Bose–Hubbard model on the triangular tube at fixed chemical potential: moment bootstrap

Each site of the infinite triangular tube (three legs, joined by a triangle of rungs at every step) holds any number of bosons, n = b†b. A site has 2 leg bonds and 2 rung bonds.
H = −Σ_leg (b_i†b_j + h.c.) − 3 Σ_rung (b_i†b_j + h.c.) + 3 Σ n_i(n_i − 1) + ½ Σ n_i.
Bound e, the lowest energy per site over all particle numbers.

Bounds and proved ranges are rounded outwards (lower ends down, upper ends up). Gaps come from the rounded bounds.

For a first lower bound, dropping (b_i − b_j)†(b_i − b_j) ≥ 0 from every bond leaves 3n(n − 1) − (15/2)n on each site. For n = 0, 1, 2, … this convex function starts 0, −15/2, −9, −9/2, 6, so e ≥ −9.

Trial states give the upper bounds −5.748 from a mean-field product with ⟨n⟩ = 1.47 and |⟨b⟩| = 1.17; −5.951 from a product of clusters of 3 sites; −5.982, −6.030, −6.033 and −6.035 from matrix-product states of bond dimension 2, 4, 8 and 12.

The bootstrap works with the moments of a large periodic lattice's ground state, which stays a ground state when averaged over the space group, complex conjugation and the global phase. Let 1 be a neighbour of site 0 across a leg bond and 2 be a neighbour across a rung bond, and average over the choices. Then
e = ½⟨n⟩ + 3⟨b†²b²⟩ − 2⟨b₀†b₁⟩ − 6⟨b₀†b₂⟩.
Minimizing this under constraints that the ground state obeys gives a lower bound. For any operators O, the matrix ⟨O†O′⟩ is positive (positivity), and ⟨[H, O]⟩ = 0 (stationarity). As no O can lower the energy, the matrix G(O, O′) = ½⟨O†[H, O′] + O′†[H, O]⟩ is positive too (stability). For example,
G(b, b) = −½⟨n⟩ − 6⟨b†²b²⟩ + 2⟨b₀†b₁⟩ + 6⟨b₀†b₂⟩
G(b†, b†) = 1/2 + (25/2)⟨n⟩ + 6⟨b†²b²⟩ − 2⟨b₀†b₁⟩ − 6⟨b₀†b₂⟩
G(n, n) = 2⟨b₀†b₁⟩ + 6⟨b₀†b₂⟩
G(b², b²) = −7⟨b†²b²⟩ − 12⟨b†³b³⟩ + 4⟨b₀†²b₀b₁⟩ + 12⟨b₀†²b₀b₂⟩
G(b†b², b†b²) = −(13/2)⟨b†²b²⟩ − (37/2)⟨b†³b³⟩ − 6⟨b†⁴b⁴⟩ + 4⟨b₀†²b₀b₁⟩ + 12⟨b₀†²b₀b₂⟩ + 2⟨b₀†³b₀²b₁⟩ + 6⟨b₀†³b₀²b₂⟩
G(b†², b†²) = 14 + 100⟨n⟩ + 79⟨b†²b²⟩ + 12⟨b†³b³⟩ − 8⟨b₀†b₁⟩ − 24⟨b₀†b₂⟩ − 4⟨b₀†²b₀b₁⟩ − 12⟨b₀†²b₀b₂⟩
G(b, b†b²) = −(13/2)⟨b†²b²⟩ − 6⟨b†³b³⟩ + 2⟨b₀†²b₀b₁⟩ + 6⟨b₀†²b₀b₂⟩

The first rung is positivity for the operators 1, b₀², b₀³, and b, b† and n on site 0 and its 4 neighbours. Later rungs add stationarity and stability, which grow with the moments in use, and these groups of operators with their adjoints (not counting any that the first rung has):
hops (8 operators): b_i†b_j, n_j on bonds at site 0
far (48 operators): b within five steps
two-step (24 operators): b_i†b_k for two-step paths that contain site 0, other than the hops
cubics (42 operators): b_i, n_i b_i, n_i b_j, b_i†b_j² on the hops' bonds
pairs (17 operators): b_i², b_i b_j there
quartics (25 operators): b_i†²b_i², b_i†²b_i b_j, n_i n_j there
integers: ⟨O†(n₀ − m)(n₀ − m − 1)O′⟩ is positive, for m = 0…3 and O of degree 2 or less
Each dual certificate is checked in interval arithmetic. Its residual is controlled by a priori bounds ⟨b†ᵏbᵏ⟩ ≤ 2.3, 3.0, 5.3, 11, … for k = 1, 2, …, which follow from G(bᵏ, bᵏ) ≥ 0.

Each row keeps the earlier constraints. Where there was a choice, the first column shows the gap that each candidate would leave, and the best was taken. Gaps to −6.035 are relative to the size of the best trial state's hopping energy, which is 11.3.
gap if added | added | moments | largest matrix | e ≥ | gap | seconds (other candidates excluded)
– | first rung | 11 | 6 | −9.188 | 28% | 0.03
– | stationarity and stability | 17 | 6 | −9.188 | 28% | 0.03
hops 4.4%, far 28%, two-step 6.9%, cubics 5.7%, pairs 28%, quartics 23%, integers 26% | hops | 78 | 14 | −6.527 | 4.4% | 0.06
far 4.2%, two-step 2.8%, cubics 2.6%, pairs 3.5%, quartics 2.4%, integers 4.4% | quartics | 190 | 39 | −6.310 | 2.4% | 0.2
far 2.4%, two-step 1.2%, cubics 2.1%, pairs 2.4%, integers 2.3% | two-step | 360 | 63 | −6.171 | 1.2% | 0.5
far 1.1%, cubics 1.0%, pairs 1.2%, integers 1.2% | cubics | 537 | 63 | −6.150 | 1.0% | 1
far 0.60%, pairs 1.0%, integers 1.0% | far | 902 | 63 | −6.103 | 0.60% | 4
pairs 0.60%, integers 0.60% | pairs | 902 | 63 | −6.103 | 0.60% | 4
– | integers | 920 | 63 | −6.102 | 0.59% | 5
The last rung has 119 stationarity equations. Its gap is 2.0% without stability, 1.2% without quartics, 1.1% without cubics, 1.1% without two-step, 1.0% without far, 0.84% without hops, 0.64% without stationarity, 0.60% without integers and 0.60% without pairs.

Some optimal moments of the first and last rungs follow. They are uncertified, and quantities at an optimum use their unrounded values. Extremizing a moment on the last rung, with the energy held below the best trial state's, proves a range for it. A dash marks a first-rung moment that isn't in e, or a range that wasn't calculated.
moment | first rung | last rung | proved range
⟨n⟩ | 1.75 | 1.50 | 1.43 to 1.58
⟨b†²b²⟩ | 1.31 | 1.51 | 1.36 to 1.67
⟨b₀†b₁⟩ | 1.75 | 1.37 | 1.27 to 1.43
⟨b₀†b₂⟩ | 1.750 | 1.439 | –
⟨n₀n₁⟩ | – | 2.190 | –
⟨b†³b³⟩ | – | 0.961 | –
At the last optimum, G(b, b†b²)² ≤ G(b, b) G(b†b², b†b²) reads 1.94² ≤ 1.58 × 7.85. The density is strictly between 1 and 2, which excludes a Mott insulator of integer filling. Maximizing e under the same constraints, with no trial state, gives e ≤ −2.640. In all, −6.102 ≤ e ≤ −6.035. Fitted to the last rung's moments, the operator A ≈ b₀ + 0.29n₀b₀ − 0.042 Σ_leg b_j − 0.5 Σ_rung b_j + 0.0069n₀ Σ_leg b_j + 0.0048n₀ Σ_rung b_j + 0.023 Σ_leg n_j b_j − 0.14 Σ_rung n_j b_j has ⟨A†A⟩ = 0.00039 before rounding, against 1.5 for its first term alone, so its square is a nearly tight constraint.

With stationarity, stability, hops, quartics and two-step added, at other chemical potentials:
coefficient of Σ n | e ≥ | trial state's e | ⟨n⟩
7/2 | −2.44 | −2.33 | 0.77 to 1.07
2 | −4.11 | −3.98 | 1.03 to 1.35
−1 | −8.64 | −8.47 | 1.54 to 1.88
−5/2 | −11.50 | −11.32 | 1.80 to 2.15